Heat-bath dynamics of sequences of 5 letters with forbidden neighbours

Each site of an infinite chain holds one of a, b, c, d, e. There may be no string ae, bd, cc, ce, db, dd, ea or ec. All allowed configurations have equal weight. At rate 1 each site is redrawn given all the others. Bound the generator's gap Δ in equilibrium.

All bounds are rounded outwards (lower ones down, upper ones up). The percentage width comes from the printed bounds.

Minus the generator is H = Σhᵢ, with projectors hᵢ = 1 − (conditional average over site i). In each context, with a dot for that site, the odds of a:b:c:d:e are
1:1:1:1:0 in a·a
1:1:1:0:0 in a·b b·a
1:1:0:1:0 in a·c c·a c·c
1:0:1:0:0 in a·d d·a
0:1:0:1:0 in a·e c·e e·a e·c
1:1:1:0:1 in b·b
1:1:0:0:0 in b·c c·b
1:0:1:0:1 in b·d d·b d·d
0:1:0:0:1 in b·e e·b
0:1:0:1:1 in e·e
Elsewhere its value is forced.
The moves connect all fillings of 3 or more sites, so only constants are invariant.

Path coupling gives Δ ≥ κ if a one-site difference between two copies always heals faster, by κ, than it spreads. The same update rule extends to forbidden configurations, so the copies may pass through those. The difference heals at rate 1, and spreads at the total variation by which it shifts a neighbour's law. When the site beyond is a, b, c, d, e, that is:
difference | either side | worst total
a/b | 1/4, 1/4, 1/3, 1/3, 1/2 | 1
a/c | 1/4, 1/3, 0, 1/2, 0 | 1
a/d | 1/2, 1/3, 2/3, 1/3, 1 | 2
a/e | 1/2, 2/3, 1/3, 1, 1/3 | 2
b/c | 1/3, 1/2, 1/3, 2/3, 1/2 | 4/3
b/d | 1/3, 1/4, 1/2, 0, 1/2 | 1
b/e | 2/3, 1/2, 1/2, 2/3, 1/3 | 4/3
c/d | 2/3, 2/3, 2/3, 2/3, 1 | 2
c/e | 1/3, 1/2, 1/3, 1, 1/3 | 2
d/e | 1, 2/3, 1, 2/3, 2/3 | 2
So κ = 1 − 2 = −1, which fails.

H² is H plus anticommutators, and only nearby ones can be negative. They obey {hᵢ,hⱼ} ≥ −c(hᵢ + hⱼ), with c the largest canonical correlation below 1 between the two sites, given the rest. The leading cases, one for each nonzero value:
context | joint weights | c²
a··a | [[1,1,1,1,0], [1,1,1,0,0], [1,1,0,1,0], [1,0,1,0,0], [0,0,0,0,0]] | (4x − 1)(1296x² − 81x + 1) = 0, x = 1/4
a··c | [[1,1,0,1,0], [1,1,0,0,0], [1,1,0,1,0], [1,0,0,0,0], [0,0,0,0,0]] | 72x² − 19x + 1 = 0, x = (19 + √73)/144
a··e | [[0,1,0,1,0], [0,1,0,0,1], [0,1,0,1,0], [0,0,0,0,1], [0,0,0,0,0]] | 24x² − 18x + 1 = 0, x = (9 + √57)/24
b··b | [[1,1,1,0,0], [1,1,1,0,1], [1,1,0,0,0], [0,0,0,0,0], [0,1,0,0,1]] | 2304x³ − 976x² + 92x − 1 = 0, x = 0.292
b··c | [[1,1,0,1,0], [1,1,0,0,0], [1,1,0,1,0], [0,0,0,0,0], [0,1,0,1,0]] | (36x − 1)(6x − 1) = 0, x = 1/6
b··d | [[1,0,1,0,0], [1,0,1,0,1], [1,0,0,0,0], [0,0,0,0,0], [0,0,0,0,1]] | 36x² − 25x + 3 = 0, x = (25 + √193)/72
b··e | [[0,1,0,1,0], [0,1,0,0,1], [0,1,0,1,0], [0,0,0,0,0], [0,1,0,1,1]] | 144x² − 46x + 1 = 0, x = (23 + √385)/144
c··d | [[1,0,1,0,0], [1,0,1,0,1], [0,0,0,0,0], [1,0,1,0,1], [0,0,0,0,0]] | 1/9
c··e | [[0,1,0,1,0], [0,1,0,0,1], [0,0,0,0,0], [0,0,0,0,1], [0,0,0,0,0]] | 16x² − 12x + 1 = 0, x = (3 + √5)/8
d··e | [[0,1,0,1,0], [0,0,0,0,0], [0,1,0,1,0], [0,0,0,0,0], [0,1,0,1,1]] | 2/9
So c ≤ 0.831: H² ≥ (1 − 2c)H has coefficient −0.662 and fails.

The transfer matrix on a, b, c, d, e is [[1,1,1,1,0], [1,1,1,0,1], [1,1,0,1,0], [1,0,1,0,1], [0,1,0,1,1]]. From x⁵ − 3x⁴ − 4x³ + 8x² + x − 2 = 0 its top eigenvalue is 3.479, with eigenvector (1, 0.9938, 0.7767, 0.7081, 0.6866). Unrounded, these give P(a) = 0.281, P(b) = 0.277, P(c) = 0.169, P(d) = 0.141, P(e) = 0.132.

Upper bounds. A test function Σₓe^(ikx)uₓ gives Δ ≤ f/S, its Dirichlet form over its variance, per site. Below, [w] is 1 where the string w occurs and 0 elsewhere. For u = [d] − [e] at k = π, f sums probability × rate × |change|² over one direction of each move that contributes: a(d→a)a 0.02319 × 1/4 × 1; a(d→a)c 0.01801 × 1/3 × 1; a(d→b)a 0.02319 × 1/4 × 1; a(d→b)c 0.01801 × 1/3 × 1; a(d→b)e 0.01592 × 1/2 × 1; a(d→c)a 0.02319 × 1/4 × 1; b(e→a)b 0.02290 × 1/4 × 1; b(e→a)d 0.01632 × 1/3 × 1; b(e→b)b 0.02290 × 1/4 × 1; b(e→b)e 0.01582 × 1/2 × 1; b(e→c)b 0.02290 × 1/4 × 1; b(e→c)d 0.01632 × 1/3 × 1; c(d→a)a 0.01801 × 1/3 × 1; c(d→a)c 0.01399 × 1/3 × 1; c(d→b)a 0.01801 × 1/3 × 1; c(d→b)c 0.01399 × 1/3 × 1; c(d→b)e 0.01237 × 1/2 × 1; d(e→a)b 0.01632 × 1/3 × 1; d(e→a)d 0.01163 × 1/3 × 1; d(e→c)b 0.01632 × 1/3 × 1; d(e→c)d 0.01163 × 1/3 × 1; e(d→b)a 0.01592 × 1/2 × 1; e(d→b)c 0.01237 × 1/2 × 1; e(d→b)e 0.01093 × 1/3 × 1; e(e→b)b 0.01582 × 1/2 × 1; e(e→b)e 0.01093 × 1/3 × 1; e(e→d)e 0.01093 × 1/3 × 4. S is the Fourier sum of the covariances at all distances, and both come from unrounded values. The best few distinct bounds from each length of string, with k the best multiple of π/2 or π/3 for each u:
u | mean | covariance at distance 0, 1, … | k | S | f | Δ ≤
[e] | 0.132 | 0.115, 0.0205, 0.0153 | 0 | 0.1945 | 0.06980 | 0.359
[a] − [e] | 0.148 | 0.391, 0.0967, 0.0399 | 0 | 0.7038 | 0.2732 | 0.389
[c] − [d] | 0.0286 | 0.309, −0.0895, 0.0505 | π | 0.67671 | 0.20912 | 0.310
[d] − [e] | 0.00841 | 0.273, −0.0405, 0.0451 | π | 0.5039 | 0.1634 | 0.325
[de] | 0.0392 | 0.0377, −0.00154, 0.00170 | π | 0.0467 | 0.0401 | 0.859
[ee] | 0.0380 | 0.0366, 0.00949, 0.00170 | 0 | 0.06214 | 0.04498 | 0.724
Optimizing u on 2, 3, 4 sites (12, 42, 146 parameters, 0.05 s) gives Δ ≤ 0.184, 0.171, 0.169 at k = π.

Lower bounds. Let εₘ be the least nonzero level of m consecutive terms with the worst fixed boundary. Terms more than 1 apart commute, so their products are ≥ 0, and ‖h‖ ≤ 1. Squaring the block and adding its translates, as Knabe did, then gives Δ ≥ (mεₘ − 1)/(m − 1), which no length below makes positive. A semidefinite program also finds a γ for which H² − γH splits into positive m-term pieces and positive distant products, so Δ ≥ γ.
m | largest matrix | εₘ ≥ | that boundary | unknowns in the program | γ | seconds
2 | 12 | 0.1695 | a…e | 49 | fails (≈ −0.29) | 0.05
3 | 42 | 0.1330 | d…e | 794 | 0.123 | 0.5
4 | 143 | 0.1208 | d…d | – | not run | 0.1

So 0.123 ≤ Δ ≤ 0.169, a width of 27% of the upper bound.